Local energies for two electrons on an open chain of four sites

The bonds ⟨ij⟩ are 1–2, 2–3, 3–4. An up and a down electron hop with amplitude −t, and have energy U on the same site and V on bonded sites. Enclose the lowest eigenvalue E₀ for
  (a) t = 2 on 2–3 and 1 elsewhere; U = 2; V = 3
  (b) t = 1; U = 2; V = 2
  (c) t = 1; U = 6; V = 1

Bounds are rounded outwards (lower ones down, upper ones up). Percentages come from the rounded numbers as printed.

(a) Let ψ depend on the particles' sites, in the order named. No off-diagonal element is positive, so by Perron–Frobenius some ground state is nonnegative and has every symmetry. Up to the site permutation (1 4)(2 3), and exchanging the electrons, the amplitudes (with their weights) are ψ₁ on [1,1] (2), ψ₂ on [1,2] (4), ψ₃ on [1,3] (4), ψ₄ on [1,4] (2), ψ₅ on [2,2] (2), ψ₆ on [2,3] (2). The weight w counts the configurations that share an amplitude. H is symmetric for the squared norm Σ wψ², and ⟨H⟩ = Σ wψ(Hψ)/Σ wψ². On the amplitudes, H acts as
  (Hψ)₁ = 2ψ₁ − 2ψ₂
  (Hψ)₂ = −ψ₁ + 3ψ₂ − 2ψ₃ − ψ₅
  (Hψ)₃ = −2ψ₂ − ψ₄ − ψ₆
  (Hψ)₄ = −2ψ₃
  (Hψ)₅ = −2ψ₂ + 2ψ₅ − 4ψ₆
  (Hψ)₆ = −2ψ₃ − 4ψ₅ + 3ψ₆
The row sums are 0, −1, −4, −2, −4, −3, so E₀ ≥ −4 (Gershgorin).

For any positive ψ, the lowest level is a weighted average of the entry-by-entry ratios Hψ/ψ, as the overlap of ψ with that nonnegative ground state shows. So the least ratio is a lower bound (Barta), while ⟨H⟩ is an upper bound. ψ = (2, 3, 5, 4, 5, 5) gives Hψ = (−2, −8, −15, −10, −16, −15), with ratios of about −1, −2.67, −3, −2.5, −3.2, −3. The least gives E₀ ≥ −16/5 = −3.2, and ⟨H⟩ = (−8 − 96 − 300 − 80 − 160 − 150)/(8 + 36 + 100 + 32 + 50 + 50) = −397/138 ≤ −2.8768.

ψ = (2, 4, 7, 5, 8, 8) gives Hψ = (−4, −12, −21, −14, −24, −22), with ratios −2, −3, −3, −2.8, −3, −2.75. The least gives E₀ ≥ −3, and ⟨H⟩ = (−16 − 192 − 588 − 140 − 384 − 352)/(8 + 64 + 196 + 50 + 128 + 128) = −836/287 ≤ −2.9128.

ψ = (19, 45, 79, 54, 89, 87) gives Hψ = (−52, −131, −231, −158, −260, −253), with ratios of about −2.74, −2.91, −2.92, −2.93, −2.92, −2.91. The least gives E₀ ≥ −79/27 ≥ −2.9260, and ⟨H⟩ = (−1976 − 23580 − 72996 − 17064 − 46280 − 44022)/(722 + 8100 + 24964 + 5832 + 15842 + 15138) ≤ −2.9167.

Hence −2.9260 ≤ E₀ ≤ −2.9167, a gap of 0.32% of the trial energy's depth below the best unsymmetrized configuration (at 0). Numerically (uncertified) E₀ ≈ −2.91685, so the lower bound has 98% of the slack.

(b) Now
  (Hψ)₁ = 2ψ₁ − 2ψ₂
  (Hψ)₂ = −ψ₁ + 2ψ₂ − ψ₃ − ψ₅
  (Hψ)₃ = −ψ₂ − ψ₄ − ψ₆
  (Hψ)₄ = −2ψ₃
  (Hψ)₅ = −2ψ₂ + 2ψ₅ − 2ψ₆
  (Hψ)₆ = −2ψ₃ − 2ψ₅ + 2ψ₆
The row sums are 0, −1, −3, −2, −2, −2, so E₀ ≥ −3.

ψ = (2, 3, 6, 6, 4, 5) gives Hψ = (−2, −6, −14, −12, −8, −10), with ratios of about −1, −2, −2.33, −2, −2, −2. The least gives E₀ ≥ −7/3 ≥ −2.3334, and ⟨H⟩ = (−8 − 72 − 336 − 144 − 64 − 100)/(8 + 36 + 144 + 72 + 32 + 50) = −362/171 ≤ −2.1169.

ψ = (4, 8, 18, 17, 11, 14) gives Hψ = (−8, −17, −39, −36, −22, −30), with ratios of about −2, −2.125, −2.17, −2.12, −2, −2.14. The least gives E₀ ≥ −13/6 ≥ −2.1667, and ⟨H⟩ = (−64 − 544 − 2808 − 1224 − 484 − 840)/(32 + 256 + 1296 + 578 + 242 + 392) = −497/233 ≤ −2.1330.

ψ = (16, 33, 76, 71, 44, 58) gives Hψ = (−34, −70, −162, −152, −94, −124), with ratios of about −2.125, −2.12, −2.13, −2.14, −2.14, −2.14. The least gives E₀ ≥ −152/71 ≥ −2.1409, and ⟨H⟩ = (−1088 − 9240 − 49248 − 21584 − 8272 − 14384)/(512 + 4356 + 23104 + 10082 + 3872 + 6728) ≤ −2.1337.

Hence −2.1409 ≤ E₀ ≤ −2.1337, a gap of 0.34% of the trial energy's depth below the best unsymmetrized configuration (at 0). Numerically E₀ ≈ −2.13377, so the lower bound has over 99% of the slack.

(c) Now
  (Hψ)₁ = 6ψ₁ − 2ψ₂
  (Hψ)₂ = −ψ₁ + ψ₂ − ψ₃ − ψ₅
  (Hψ)₃ = −ψ₂ − ψ₄ − ψ₆
  (Hψ)₄ = −2ψ₃
  (Hψ)₅ = −2ψ₂ + 6ψ₅ − 2ψ₆
  (Hψ)₆ = −2ψ₃ − 2ψ₅ + ψ₆
The row sums are 4, −2, −3, −2, 2, −3, so E₀ ≥ −3.

ψ = (1, 3, 6, 6, 2, 5) gives Hψ = (0, −6, −14, −12, −4, −11), with ratios of about 0, −2, −2.33, −2, −2, −2.2. The least gives E₀ ≥ −7/3 ≥ −2.3334, and ⟨H⟩ = (−72 − 336 − 144 − 16 − 110)/(2 + 36 + 144 + 72 + 8 + 50) = −113/52 ≤ −2.1730.

ψ = (1, 4, 9, 8, 3, 8) gives Hψ = (−2, −9, −20, −18, −6, −16), with ratios of about −2, −2.25, −2.22, −2.25, −2, −2. The least gives E₀ ≥ −9/4 = −2.25, and ⟨H⟩ = (−4 − 144 − 720 − 288 − 36 − 256)/(2 + 64 + 324 + 128 + 18 + 128) = −181/83 ≤ −2.1807.

ψ = (9, 36, 80, 73, 25, 66) gives Hψ = (−18, −78, −175, −160, −54, −144), with ratios of about −2, −2.17, −2.19, −2.19, −2.16, −2.18. The least gives E₀ ≥ −160/73 ≥ −2.1918, and ⟨H⟩ = (−324 − 11232 − 56000 − 23360 − 2700 − 19008)/(162 + 5184 + 25600 + 10658 + 1250 + 8712) ≤ −2.1840.

Hence −2.1918 ≤ E₀ ≤ −2.1840, a gap of 0.36% of the trial energy's depth below the best unsymmetrized configuration (at 0). Numerically E₀ ≈ −2.18412, so the lower bound has 98% of the slack.